Glauber dynamics of the Ising ferromagnet in a field on the tetragonal lattice

Every site of the tetragonal lattice (each site has 4 in-plane bonds and 2 interlayer bonds) has a spin + or −. A configuration's weight has a factor 5/4 per in-plane bond with equal spins, 4/3 per interlayer bond with equal spins and 5 per +. At rate 1 each site is redrawn given the rest. Bound the generator's least nonzero decay rate Δ, for all large periodic systems whose sides are multiples of 6 cells.

All bounds and ranges are rounded outwards (lower limits down, upper ones up). The percentage width comes from the printed bounds.

Dobrushin's bound. A one-site difference between two coupled copies heals at rate 1. It spreads to a neighbour no faster than its influence, the total variation by which it changes that neighbour's law. So Δ ≥ 1 − Σ influence. Throughout, outside neighbours are treated as independent, even if shared or adjacent, which only adds cases. A site's law, as one neighbour (the partner) changes, with one row for each value of its odds:
other neighbours | odds +:− without the partner | P(+) if the partner is +, − | influence (decimals rounded up)
in-plane bond (largest only):
in-plane +++, interlayer −− | 5625:1024 | 28125/32221, 1125/1381 | 0.0583
in-plane ++−, interlayer +− | 25:4 | 125/141, 5/6 | 5/94
in-plane ++−, interlayer −− | 225:64 | 1125/1381, 45/61 | 0.0770
in-plane +−−, interlayer +− | 4:1 | 5/6, 16/21 | 1/14
in-plane +−−, interlayer −− | 9:4 | 45/61, 9/14 | 81/854
in-plane −−−, interlayer ++ | 1024:225 | 256/301, 4096/5221 | 0.0660
in-plane −−−, interlayer +− | 64:25 | 16/21, 256/381 | 80/889
in-plane −−−, interlayer −− | 36:25 | 9/14, 144/269 | 405/3766
interlayer bond (largest only):
in-plane ++++, interlayer − | 9375:1024 | 3125/3381, 28125/32221 | 0.0515
in-plane +++−, interlayer − | 375:64 | 125/141, 1125/1381 | 0.0719
in-plane ++−−, interlayer + | 20:3 | 80/89, 5/6 | 35/534
in-plane ++−−, interlayer − | 15:4 | 5/6, 45/61 | 35/366
in-plane +−−−, interlayer + | 64:15 | 256/301, 16/21 | 80/903
in-plane +−−−, interlayer − | 12:5 | 16/21, 9/14 | 5/42
in-plane −−−−, interlayer + | 1024:375 | 4096/5221, 256/381 | 0.1127
in-plane −−−−, interlayer − | 192:125 | 256/381, 144/269 | 0.1367
With the largest influences rounded up, 1 − (4·0.1076 + 2·0.1367) gives Δ ≥ 0.2962.

Pairs. Minus the generator is a sum H of projectors hₓ = 1 − (conditional average over site x), which commute unless adjacent, so H² ≥ H + Σ{h,h′} over bonds. Also {h,h′} ≥ −c(h + h′), with c the two sites' maximal correlation given the rest. The largest distinct values:
bond | their odds without each other | joint weights | c²
in-plane | 36:25, 36:25 | [[1296,720], [720,625]] | 291600²/(2016·1345·2016·1345) = 0.01157
interlayer | 192:125, 192:125 | [[36864,18000], [18000,15625]] | 0.01866
So the largest c on each bond equals the largest influence, and this gains nothing on Dobrushin.

The coefficient of h may depend on the other sites, which h leaves alone. An exact check shows {h,h′} + ah + a′h′ ≥ 0 with these a, listed by the site's odds without its partner, for partner +, −:
interlayer bond: 3125:192 → 0.06, −0.04; 9375:1024 → 0.08, −0.06; 125:12 → 0.07, −0.05; 375:64 → 0.11, −0.07; 1024:375 → 0.29, −0.15; 192:125 → 0.91, 0.2; 20:3 → 0.1, −0.06; 64:15 → 0.15, −0.06; 15:4 → 0.17, −0.05; 12:5 → 0.34, −0.12
in-plane bond: 625:36 → 0.04, −0.03; 625:64 → 0.06, −0.04; 5625:1024 → 0.1, −0.07; 1024:225 → 0.12, −0.08; 100:9 → 0.05, −0.04; 225:64 → 0.16, −0.1; 25:4 → 0.08, −0.06; 64:9 → 0.07, −0.05; 64:25 → 0.24, −0.12; 36:25 → 0.94, −0.03; 4:1 → 0.13, −0.08; 9:4 → 0.29, −0.14
Over its bonds, a site's a add up, for example, to −0.04 + 0.08 + 4·0.06 = 0.28 amid in-plane ++++, interlayer +−; 2·0.07 − 0.03 + 3·0.05 = 0.26 amid in-plane +++−, interlayer ++; −0.05 + 0.11 − 0.04 + 3·0.08 = 0.26 amid in-plane +++−, interlayer +−; 2·0.1 − 2·0.04 + 2·0.07 = 0.26 amid in-plane ++−−, interlayer ++; −0.06 + 0.17 − 2·0.06 + 2·0.13 = 0.25 amid in-plane ++−−, interlayer +−; −2·0.07 − 0.07 + 3·0.16 = 0.27 amid in-plane +++−, interlayer −−; 2·0.15 + 0.12 − 3·0.05 = 0.27 amid in-plane +−−−, interlayer ++. The largest possible sum is 0.28, so Δ ≥ 0.72.

Clusters. A semidefinite program shares the products in H² among the bonds and the connected sets of k sites, so that each set's Σb{h,h′} + Σah is ≥ 0 for every boundary. Then Δ ≥ 1 − Σa, summed over the sets that contain a site.
k | shapes | boundary cases | Δ ≥ (each a constant) | Δ ≥ (each a depends on the neighbours) | unknowns in the latter | seconds
2 | 2 | 133 | 0.2966 | 0.761 | 44 | 0.05
3 | 3 | 2070 | 0.334 | 0.784 | 213 | 3
Without the positive products of non-neighbours, k = 3 gives 0.769.

Upper bound. Δ ≤ ⟨H²⟩/⟨H⟩ for any test function. Take Σεₓuₓ, with u = 1, −1 on +, − and ε of one sign. With dₓ = hₓuₓ, the ratio is 1 + 2Σ_bonds Re(ε*ε′)⟨dd′⟩/Σ_sites |ε|²⟨d²⟩. Each average lies between its extremes over all boundary conditions of a surrounding patch:
patch | ⟨d²⟩ | ⟨dd′⟩ in-plane | ⟨dd′⟩ interlayer | Δ ≤
12 sites (0.03 s) | 0.195 to 0.343 | −0.0166 to −0.0051 | −0.0208 to −0.0069 | 0.901
14 sites (0.04 s) | 0.196 to 0.313 | −0.0146 to −0.0051 | −0.0188 to −0.0069 | 0.891
20 sites (1 s) | 0.197 to 0.244 | −0.0104 to −0.0051 | −0.0139 to −0.007 | 0.860
Per cell, the last is 1 + (−4·0.0051 − 2·0.007)/(0.244). So 0.784 ≤ Δ ≤ 0.860, a width of 8.8% of the upper bound.